The vertical singlet–triplet gap of 2-aminopurine, by partitioning

2-Aminopurine, C₅H₅N₅, has the SMILES Nc1ncc2nc[nH]c2n1, whose order numbers its heavy atoms. It is held planar, with these (y, z) in Å: N1 (−0.47, 2.94), C2 (−0.07, 1.64), N3 (1.28, 1.44), C4 (1.72, 0.18), C5 (0.82, −0.89), N6 (0.97, −2.27), C7 (−0.26, −2.72), N8 (−1.22, −1.73), C9 (−0.54, −0.53), N10 (−1.04, 0.70), H on N1 (−1.45, 3.16), H on N1 (0.23, 3.67). The other hydrogens lie on the outer bisectors, with C–H = 1.09 Å and N–H = 1.01 Å. Ĥ is the Coulomb Hamiltonian of 8 of its 12 valence π electrons (62 electrons in all are frozen) in 8 orbitals: π₃² π₄² π₅² π₆² of Hartree–Fock (RHF) in 6-31G, and the 4 virtual π combinations closest to the STO-3G space. Its rounded integrals define a finite-basis problem, not the continuum one. Energies are in mEh, with totals counted from E(RHF) = −464.288 Eh. The Fock levels are π₃ −472 (22% on C4), π₄ −438 (43% on N1), π₅ −387 (27% on N8), π₆ −304 (21% on C5), π₇ 164 (38% on C4), π₈ 217 (28% on C9), π₉ 280 (31% on C7) and π₁₀ 422 (23% on C5). Percentages are uncertified weights of orbitals on atoms and, below, of vectors in excitations i → a of the RHF determinant (only the largest are listed). The active orbitals are then relaxed to minimize the mean energy of the two states below (CASSCF), and keep their names.

Bound G = E(triplet) − E(singlet) between the lowest states of each spin in these orbitals (labels in Cs), from growing sets of perturbatively selected configurations. Bounds are rounded outwards. Widths are taken from the printed bounds; other table entries, intermediate steps and diagnostics use unrounded values.

As an exception, the bounds on G come from the printed bounds on the two energies. The Ritz bound U is rounded up.

Each set starts from the heaviest configuration in its spin's lowest state, as found by an untimed diagonalization. The kept configurations give a Ritz bound U, with residual r. Replacing Ĥ's block among the others by anything smaller gives a lower bound, as a small Schur complement. Two choices are a flat floor q, and a scaled diagonal U + κ(D − U), with D each configuration's mean energy. The best q and κ are found from that whole block, and proved by Cholesky factorizations. For small r, the scaled bound is usually about U − e₂/κ, where e₂ = Σr²/(D − U) is the second-order correction.

The singlet (1764 ¹A′ states) starts from RHF's occupations. Its largest second-order terms are 6.73 (π₅ π₆ → π₇ π₈), 4.27 (π₆² → π₇²) and 3.19 (π₆² → π₈²). With a residual norm of 230.59 and q = 134, the flat bound is 67.75 − √(66.25² + 230.59²) ≈ −172.2.
kept | ms | U | ‖r‖ | q | flat bound | e₂ | κ | scaled bound | state that limits κ
1 | 2100 | 1.6 | 231 | 134 | −172.2 | 64.7 | 0.30 | −135.4 | 38% π₆ → π₇
6 | 3300 | −12.7 | 207 | 135 | −159.4 | 47.0 | 0.32 | −119.7 | 37% π₆ → π₇
28 | 2400 | −33.3 | 172 | 145 | −145.5 | 28.9 | 0.36 | −104.1 | 31% π₆ → π₇
107 | 2800 | −59.9 | 88.2 | 186 | −99.7 | 5.81 | 0.50 | −73.1 | 32% π₆ → π₇
314 | 2200 | −64.2 | 59.2 | 596 | −70.5 | 2.10 | 0.57 | −68.4 | 1.1% π₃ π₅ π₆² → π₇ π₈ π₉ π₁₀
794 | 4100 | −66.27 | 26.0 | 814 | −67.11 | 0.368 | 0.67 | −66.86 | 3.4% π₃ π₆² → π₇² π₉
With 314 kept, the scaled bound is 1.7 under the uncertified −66.677, and the flat one 3.8. Plain U − e₂ is no bound: with 1 kept it gives −63.1, above that −66.677.

The triplet (2352 ³A′ states) starts from π₆ → π₇. Left outside is a state that is 37% π₅ → π₇, too low for a useful κ. With a residual norm of 219.72 and q = 133, the flat bound is 149.95 − √(16.95² + 219.72²) ≈ −70.5.
kept | ms | U | ‖r‖ | q | flat bound | e₂ | κ | scaled bound | state that limits κ
1 | 4200 | 167.0 | 220 | 133 | −70.5 | – | – | – | 37% π₅ → π₇
7 | 4900 | 152.3 | 204 | 147 | −59.2 | – | – | – | 55% π₆ → π₈
34 | 11000 | 132.0 | 188 | 200 | −34.9 | 41.3 | 0.24 | 15.5 | 51% π₆ → π₉
131 | 9900 | 107.1 | 135 | 225 | −16.5 | 18.6 | 0.37 | 53.7 | 47% π₆ → π₉
399 | 9200 | 90.7 | 81.7 | 327 | 50.1 | 5.00 | 0.53 | 79.6 | 1.8% π₃ π₄ π₅ π₆ → π₇ π₈ π₉ π₁₀
1060 | 8000 | 85.9 | 44.0 | 362 | 75.2 | 1.17 | 0.66 | 83.8 | 2.5% π₄² π₅² → π₇ π₈ π₉ π₁₀
With 399 kept, the scaled bound is 4.9 under the uncertified 84.525, and the flat one 34. Plain U − e₂ is no bound: with 34 kept it gives 90.7, above that 84.525. Ignoring the signs outside the kept 399, as Gershgorin's discs do, would cut κ from 0.53 to −1.49.

Row by row, with the better lower bound, G lies in [−72.1, 302.4], [−46.5, 272.0], [48.8, 236.1], [113.6, 180.2], [143.8, 159.1] and [150.07, 152.76]. The last is [4.083, 4.157] eV, with a width of 1.8% of the uncertified |G| = 151.2 mEh. In this space the singlet is lower, as row 3 is the first to show.